Stark shift of CuSH at 15 kV/cm

Treat CuSH as a rigid rotor with principal axes a, b and c, ignoring nuclear spin. Its calculated dipole (B3LYP/def2-TZVPPD) is 3.88 D along the a axis and 0.57 D along the b axis. With no angular momentum about the field, a state is a function of the field's direction n = (x, y, z) in the frame (a, b, c). In GHz, with its rounded rotational constants, a coupling of 0.5034 per D·kV/cm and L = −i n×∇ on the unit sphere,

H = 288 L_x² + 5.104 L_y² + 5.015 L_z² − 29.3x − 4.3y.

Bound its lowest eigenvalue E, and how well 15 kV/cm orients the dipole. All claims are about this model, not about experiment.

Bounds, including derived ones and any figure marked "at least", are rounded outwards (lower ones down, upper ones up), and the field term's minimum is rounded down. Gaps and percentages come from the printed bounds.

The field term alone gives E ≥ −29.6139. To use the kinetic energy, take Barta's bound E ≥ min Hψ/ψ with ψ = exp(k·n). The linear part of this local energy is (10.119k_x − 29.3)x + (293.015k_y − 4.3)y, when k_z = 0, and the rest is −288(n×k)_x² − 5.104(n×k)_y² − 5.015(n×k)_z². Cancelling the linear part, with k ≈ (2.9, 0.0147, 0), proves E ≥ −42.9, worse than before. The better choice k = (1.43, 0.014, 0) has

Hψ/ψ ≈ −14.8298x − 0.1978y − 0.001x² + 0.2008xy − 10.2552y² − 10.4936z².

Add 10.494(x² + y² + z² − 1), which is zero, and complete the squares:

10.49(x + 0.009568y − 0.7067)² + 0.2379(y − 0.1175)² + 0.0003824z² − 15.7371.

Done in exact fractions, this gives E ≥ −15.738.

From above, k = (1.66, 0.01, 0) has |⟨n⟩| = coth 2|k| − 1/(2|k|) = 0.7014178, with |k| = 1.660030, and energy (0.7014178/1.660030)(5.0595·1.66² + 146.5075·0.01² − 29.3·1.66 − 4.3·0.01). Hence E ≤ −14.672.

For a convergent ladder, keep the spherical harmonics up to J, and within the rest replace the field term by its minimum, about −29.6139. That lowers H and leaves only shell J + 1 coupled; higher shells lie above 5.015(J + 2)(J + 3) − 29.6139. At J = 0 the coupled levels solve E = −29.3²/[3(−19.49 − E)] − 4.3²/[3(263.40 − E)], the rest of shell 1 lies at 263.49, and the bound is the least of all these.

J | lower | Ritz (upper) | gap/|E| | time
0 | −30 | 0 | 203% | 4 ms
1 | −18.1 | −12.6 | 37% | 5 ms
2 | −14.85 | −14.60 | 1.7% | 5 ms
3 | −14.7519 | −14.7465 | 0.037% | 5 ms
4 | −14.750552 | −14.750496 | 0.00038% | 7 ms
5 | −14.750542 | −14.750541 | 6.8×10⁻⁶% | 8 ms

So the exponentials miss E by 6.7% from below and 0.53% from above, and the ladder passes them at J = 2 and J = 3. Second-order perturbation theory, −(29.3²/10.119 + 4.3²/293.015)/3 = −28.3, is too low by at least 13. Harmonic libration about the field, with quanta 17.23 and 25.60, gives half their sum less 29.6139, or −8.2, too high by at least 6.5. Taken alone, the dipole along a gives [−14.738, −14.737] and the dipole along b gives [−0.021036, −0.021035]; their sum is too low by at least 0.0074.

E is concave in the field, and its slope against the relative field is −√(29.3² + 4.3²)⟨cos⟩, for the angle between dipole and field. At 14.85 and 15.15 kV/cm it is at least −14.54458 and −14.95696, against at most −14.75054 midway. So (−14.54458 + 14.75054)/0.01 ≤ √(29.3² + 4.3²)⟨cos⟩ ≤ (−14.75054 + 14.95696)/0.01, and for CuSH ⟨cos⟩ lies in [0.6954, 0.6971]. The last Ritz state has ⟨n⟩ = (0.703, 0.006, 0), uncertified, for a dipole along (0.989, 0.145, 0). The next eigenvalue of this H, 10.119 above E without a field, lies in [13.15747, 13.15750] by the last row's matrices, which is 27.9080 to 27.9081 above it.

Gaps and ratios use the printed bounds unless stated. Intermediate decimals and uncertified values are each rounded from full precision. The comparisons with E use the table's best bounds, which are tighter than the worked exponentials'.